Lehmann's bounds on three ¹Σ⁺ levels of LiHe₂H⁶⁺ (line with spacings R, 2R/3 and R, R = 1.25 bohr)

Two electrons move in the continuum around fixed nuclei: Li, He(1), He(2) and H lie on a line in that order, with spacings R, 2R/3 and R, where R = 1.25. In atomic units Ĥ = h₁ + h₂ + 1/r₁₂, with h = −∇²/2 − 3/r_Li − 2/r_He(1) − 2/r_He(2) − 1/r_H. Energies omit the nuclear repulsion, 4/0.8333 + 2/1.25 + 6/1.25 + 2/2.0833 + 6/2.0833 + 3/3.3333 ≈ 15.940. The point group is C∞v, of whose rotations about the z axis only multiples of 45° are used to sort the states. In the sector ¹Σ⁺ (totally symmetric), the levels are E₀ ≤ E₁ ≤ …, with each multiplet counted once. Enclose the lowest few together.

Energy bounds are rounded outwards (lower ones and ρ down, upper ones up), and certified gaps are rounded up. Heights above E₀ and their percentages come from the printed bounds.

The states of h below −2.01 are counted by the eigenvalues above 1 of its Birman–Schwinger kernel. Expanding that in 1540 Sturmians, with a bound on the rest, shows that eigenvalue number 18 is at most 0.973, so there are only 17: 7×σ + 4×π + δ. Gaussian orbitals |i⟩ approximate those, and 4×σ + 2×π more allow for correlation. Bounds on their residuals prove h ≥ Σ eᵢ|i⟩⟨i| − 2.01(1 − P), where P projects on all 25. These are the main ones used below, with their radius about the centre of charge, their mean inverse distance from each kind of centre (which shows where they sit) and their e:

orbital | √⟨r²⟩ | ⟨1/r_Li⟩ | ⟨1/r_He(1)⟩ | ⟨1/r_He(2)⟩ | ⟨1/r_H⟩ | e
1σ | 1.07 | 2.01 | 1.44 | 0.88 | 0.40 | −7.697
2σ | 1.07 | 1.61 | 1.46 | 1.43 | 0.51 | −6.955
3σ | 1.21 | 0.84 | 1.40 | 1.55 | 0.75 | −4.955
4σ | 1.9 | 0.60 | 0.74 | 0.85 | 0.79 | −3.397
5σ | 2.1 | 0.66 | 0.66 | 0.58 | 0.71 | −3.138

Without repulsion a configuration has its bare energy, the sum of its e. A state with an electron outside P is only known to lie above −7.697 − 2.01 = −9.707, a ceiling on every bound from these orbitals. Bazley's projection restores part of the repulsion: by Cauchy–Schwarz, 1/r₁₂ is at least the operator that is (Q r₁₂ Q)⁻¹ on a set Q of configurations and 0 elsewhere, so that replacement lowers every level.

Alone in Q, a configuration is lifted by 1/⟨r₁₂⟩, which is less than its true ⟨1/r₁₂⟩, while the others stay at their bare energies. The lowest few are:

sector | configuration | bare | ⟨r₁₂⟩ | bare + 1/⟨r₁₂⟩ | ⟨1/r₁₂⟩
¹Σ⁺ | (1σ)² | −7.697 − 7.697 = −15.394 | 1.097 | −14.48 | 1.29
¹Σ⁺ | 1σ 2σ | −7.697 − 6.955 = −14.652 | 0.8969 | −13.54 | 1.59
¹Σ⁺ | (2σ)² | −6.955 − 6.955 = −13.910 | 1.318 | −13.15 | 1.16
¹Σ⁺ | 1σ 3σ | −7.697 − 4.955 = −12.652 | 1.533 | −12.00 | 1.06
¹Σ⁺ | 2σ 3σ | −6.955 − 4.955 = −11.910 | 1.241 | −11.10 | 1.21
¹Σ⁺ | 1σ 4σ | −7.697 − 3.397 = −11.094 | 2.134 | −10.63 | 0.654
¹Σ⁺ | 1σ 5σ | −7.697 − 3.138 = −10.835 | 2.110 | −10.36 | 0.664

That projection supplies a ρ ≤ Eₙ. Take the lowest n Ritz functions ψ of K correlated Gaussians, with upper bounds λ and residuals r = (Ĥ − λ)ψ. If their matrix of (Ĥ − x)(Ĥ − ρ) has k negative eigenvalues, then at least k levels lie between x and ρ, so Eₙ₋ₖ > x. That is Lehmann's bound. Even with half its kinetic energy, h is certified to stay above −14.1. So with T the electrons' kinetic energy and any s > 0, Ĥ + c ≥ (T + s)/2 for c = 28.2 + s/2. Dividing the product by Ĥ + c gives a weighted bound, in which (ρ + c)μ takes the place of ‖r‖² when x is near λ, for a certified μ ≥ 2⟨r|(T + s)⁻¹|r⟩. For comparison, "one by one" estimates the gap from applying that to single functions from the top down, each taking as its ρ the better of the result for the level above and Bazley's bound on it.

¹Σ⁺ has 11·12/2 (σ⊗σ) + 6·7/2 (π⊗π) + 1·2/2 (δ⊗δ) = 88 configurations. With Q made from the lowest orbitals:

orbitals | size of Q | E₀ ≥ | E₁ ≥ | E₂ ≥ | E₃ ≥
1 | 1 | −14.652 | −14.483 | −13.910 | −12.652
2 | 3 | −14.449 | −13.458 | −12.997 | −12.652
3 | 6 | −14.431 | −13.421 | −12.956 | −11.869
5 | 7 | −14.425 | −13.420 | −12.952 | −11.868
7 | 16 | −14.412 | −13.397 | −12.926 | −11.831
12 | 25 | −14.409 | −13.376 | −12.913 | −11.822
17 | 39 | −14.406 | −13.369 | −12.908 | −11.812
21 | 61 | −14.390 | −13.341 | −12.877 | −11.793
25 | 88 | −14.376 | −13.283 | −12.843 | −11.754

Take n = 3, ρ = −11.754, s = 5 and c = 30.7. In brackets is each Ritz value's gap to its weighted lower bound, with both rounded outwards:

K | λ₀ | λ₁ | λ₂ | seconds
12 | −14.200 (2.610) | −13.018 (2.849) | −12.607 (3.223) | 0.2
24 | −14.307 (0.466) | −13.119 (1.268) | −12.701 (1.463) | 0.6
48 | −14.329 (0.112) | −13.152 (0.238) | −12.737 (0.401) | 1.5
96 | −14.335 (0.018) | −13.159 (0.040) | −12.746 (0.065) | 4.3
192 | −14.3359 (0.0019) | −13.1605 (0.0045) | −12.7474 (0.0071) | 17
384 | −14.33600 (0.00018) | −13.16066 (0.00046) | −12.74757 (0.00075) | 74

At K = 384, the certified gaps compare with the estimates from the matrix's diagonal alone:

level | ‖r‖²/(ρ − λ) | unweighted gap | μ(ρ + c)/(ρ − λ) | weighted gap | one by one
E₀ | 0.595/2.58200 ≈ 0.23 | 0.24 | 2.28×10⁻⁵·18.946/2.58200 ≈ 0.00017 | 0.00018 | 0.00034
E₁ | 0.657/1.40666 ≈ 0.47 | 0.56 | 3.28×10⁻⁵·18.946/1.40666 ≈ 0.00044 | 0.00046 | 0.0014
E₂ | 0.668/0.99357 ≈ 0.67 | 0.59 | 3.86×10⁻⁵·18.946/0.99357 ≈ 0.00074 | 0.00075 | 0.00074

level | leading configurations (uncertified) | best enclosure | height above E₀
E₀ | (1σ)² 87%, (2σ)² 7% | [−14.33618, −14.33600] | —
E₁ | 1σ 2σ 89% | [−13.16112, −13.16066] | [1.17488, 1.17552] (±0.027%)
E₂ | (2σ)² 87%, (1σ)² 7% | [−12.74832, −12.74757] | [1.58768, 1.58861] (±0.029%)